Anisotropic Rabi model: lowest level of a sector

A doublet (σz = ±1, σ₊ = σ₋† = |↑⟩⟨↓|) couples to an untruncated oscillator a. In units of a's quantum,
H = a†a + 0.5σz + 0.6(aσ₊ + a†σ₋) + 0.2(a†σ₊ + aσ₋).
Enclose the lowest energy E among the states that H connects to |0,↓⟩ (no quanta).

Bounds are rounded outwards (lower ones down, upper ones up). Gaps, misses and percentage errors come from the printed numbers.

aσ₊ annihilates |0,↓⟩, and a†σ₊ and a†σ₋ alternately generate |0,↓⟩, |1,↑⟩, |2,↓⟩, |3,↑⟩, |4,↓⟩, …. In this chain d(n) = ⟨n|H|n⟩ and β(n) = ⟨n−1|H|n⟩², counting sites from 0.
|2j,↓⟩: d(2j) = 2j − 0.5, β(2j) = 0.36(2j).
|2j+1,↑⟩: d(2j+1) = (2j+1) + 0.5 = 2j + 1.5, β(2j+1) = 0.04(2j+1).
Thus d = −0.5, 1.5, 1.5, 3.5, 3.5, 5.5, 5.5, 7.5, … and β = 0, 0.04, 0.72, 0.12, 1.44, 0.2, 2.16, 0.28, ….

For any weight q > 0, a link can lower the energy by at most qψ(n)² + (β/q)ψ(n−1)², by a completed square. So H ≥ diag R, with R(n) = d(n) − q(n) − β(n+1)/q(n+1) and q(0) = 0. The weights q(2j) = 2j and q(2j+1) = 2j+1 give
R(2j) = 2j − 0.5 − 2j − 0.04 = −0.54,
R(2j+1) = 2j + 1.5 − (2j+1) − 0.36 = 0.14.
So R = −0.54, 0.14, −0.54, 0.14, −0.54, … and E ≥ R(0) = −0.54.

Now keep sites 0 to 3 exact. For the tail, q(2j) = 0.8(2j) and q(2j+1) = 0.8(2j+1) give
R(2j) = 2j − 0.5 − 0.8(2j) − 0.05 = 0.4j − 0.55,
R(2j+1) = 2j + 1.5 − 0.8(2j+1) − 0.45 = 0.4j + 0.25.
Beyond site 3, R(n) ≥ R(4) = 0.25 ≥ x = −0.5242, so there the pivots of H − x, eliminated inwards by p(n) = d(n) − x − β(n+1)/p(n+1), are at least q(n). From q(4) = 3.2, rounding down:
p(3): 4.0242 − 1.44/3.2 → 3.5742
p(2): 2.0242 − 0.12/3.5742 → 1.9906
p(1): 2.0242 − 0.72/1.9906 → 1.6625
p(0): 0.0242 − 0.04/1.6625 → 0.0001
All are positive, so E ≥ −0.5242. The state ψ = (100, −12, 5) has Σψ² = 10169 and Σdψ² = −5000 + 216 + 37.5 = −4746.5, and the links subtract 2(1200√0.04 + 60√0.72) ≥ 581.8, so ⟨H⟩ ≤ (−4746.5 − 581.8)/10169 ≤ −0.5239.

The coupling lowers the level by S = d(0) − E ≈ 0.0241. Each row is a separate certificate, whose pivots keep more digits than the worked ones.
last site kept | lower (pivots) | upper (chain cut there) | gap/S | time
1 | −0.5254 | −0.5198 | 0.23 | 3 ms
2 | −0.52411 | −0.52397 | 0.0058 | 3 ms
3 | −0.5240625 | −0.5240527 | 4.1e-4 | 3 ms
4 | −0.52406037 | −0.52406025 | 5.0e-6 | 4 ms
5 | −0.5240603309 | −0.5240603252 | 2.4e-7 | 4 ms

The bound −0.54 misses by 66% of S, of which 61% is ⟨R⟩ − R(0) and 39% the dropped squares. Uncertified, ⟨a†a⟩ ≈ 0.0195 and ⟨σz⟩ ≈ −0.971.

Second-order perturbation theory about site 0 gives −0.5 − 0.04/2 ≈ −0.5200, which is too high by 17% of S. Fourth order adds (0.04/2²)(0.04/2 − 0.72/2) ≈ −0.0034, and the sum, −0.5234, is too high by 2.7% of S. Without the odd links (rotating-wave approximation) the lowest level is the unpaired |0,↓⟩, at −0.5, which is too high by 100% of S.

With the couplings scaled by λ, new round weights, and the miss and S taken from each row's upper bound:
λ | bound from the least R | E | its miss/S
0.25 | −0.50250 | [−0.50127, −0.50126] | 98%
0.5 | −0.51000 | [−0.50523, −0.50522] | 92%
1.5 | −0.5900 | [−0.5716, −0.5715] | 26%
2 | −0.7400 | [−0.7037, −0.7036] | 18%
3 | −1.990 | [−1.484, −1.483] | 52%